Is there a gap in a qubit chain with the moves 001 ↔ 111, 010 ↔ 110 and 011 ↔ 100 ↔ 101?

Each site of an infinite chain has the states |0⟩, |1⟩, and H = Σhᵢ, where hᵢ acts on 3 consecutive sites as P₁ + P₂ + 2P₃, with orthogonal projectors on
P₁: 2|001⟩ − |111⟩
P₂: |010⟩ − 2|110⟩
P₃: 3|011⟩ + |100⟩ + |101⟩
Bound Δ, the infimum of the positive spectrum over all finite defects and domain walls between zero-energy states.

All bounds are rounded outwards (lower ones down, upper ones up). The percentage width comes from the printed bounds, as does the percentage after “at least”, which is rounded down.

Up to period 3, the repeating pattern on which no term acts is 0.

Upper bounds. H maps a finite defect in such patterns only to other shapes and positions of it, and any positive level among these is at least Δ (z is the Bloch phase per step, tried at ±1). A search of hundreds of defects for low levels gave this example:
- …000 1 000… reaches more than 1000 shapes. Keeping 3, 10, 40, 200, 1000 of them, always adding the narrowest neighbour (widths up to 3, 5, 7, 9, 11), and minimizing ⟨H²⟩/⟨H⟩, which ignores zero modes, gives Δ ≤ 0.848, 0.777, 0.7647, 0.7636, 0.7635, the last at z = −1.

On 4 sites, h₁+h₂ splits the strings on which it acts into connected classes:
the 10 strings connected to 0001: eigenvalues 0 (×2), 0.182, 0.548, 0.825, 1, …
0010 0110 1000 1010 1110: [[55,−22,0,0,−22], [−22,134,30,30,0], [0,30,10,10,0], [0,30,10,21,−22], [−22,0,0,−22,55]]/55, characteristic polynomial x(1375x⁴ − 6875x³ + 10085x² − 4605x + 412), eigenvalues 0, 0.117, 0.621, 1.48, 2.78

On 5 sites, h₁+h₂+h₃ has these classes:
the 21 strings connected to 00001: eigenvalues 0.00895, 0.0909, 0.134, 0.364, …
the 10 strings connected to 00010: eigenvalues 0.0344, 0.210, 0.564, 0.766, …

Lower bounds. Let εₘ be the least nonzero level of m consecutive terms with open ends. Terms more than 2 apart commute, so their products are ≥ 0, and ‖h‖ ≤ 2. Squaring the block and adding its translates, as Knabe did, then gives Δ ≥ (mεₘ − 2² × 2)/(m − 2), which no length below makes positive. More flexibly, a semidefinite program makes Σᵢⱼhᵢhⱼ/(m − |i − j|) − γΣhᵢ/m + Y⊗1 − 1⊗Y ≥ 0 on the block, where Y acts on the excited states of m − 1 terms, within each class of strings that they connect. Over all translates Y cancels and only distant products are missing, so H² ≥ γH and Δ ≥ γ.
m | largest matrix | εₘ ≥ | in the class of | unknowns in Y | γ | seconds
3 | 21 | 0.00894 | 00001 | 46 | fails (≈ −0.78) | 0.03
4 | 42 | 0.0189 | 000010 | 286 | 0.440 | 0.1
5 | 85 | 0.0202 | 0000001 | 1134 | 0.7573 | 0.9
6 | 170 | 0.0207 | 00000010 | 4558 | 0.7623 | 19
7 | 341 | 0.0208 | 000000001 | – | not run | 0.09

What mattered at m = 5. Each version of that inequality is limited by a worst block state (uncertified), whose products at distance 0, 1, … add up to about the best γ, in units of its energy. With Y = 0 it has 24, 17, 40, 11, 8% of its energy on successive terms, whereas Y forces equal shares.
version | % of its energy in the leading parts of h | products by distance | γ
Y = 0 | P₃: 48, P₂: 44, P₁: 8 | 1.483, −0.880, −1.176, 0.061, 0.011 | none
no products beyond distance 2 | P₃: 37, P₂: 33, P₁: 30 | 1.367, −0.582, −0.681 | 0.103
full | P₁: 87, P₃: 9, P₂: 4 | 1.088, −0.186, −0.205, 0.049, 0.012 | 0.7573

So 0.7623 ≤ Δ ≤ 0.7635, a width of 0.16% of the upper bound. The level ε₇ ≤ 0.0209, with 15, 29, 29, 22, 3, 2, <1% of its energy on successive terms, lies at least 97% below Δ: the ends put it inside the bulk gap.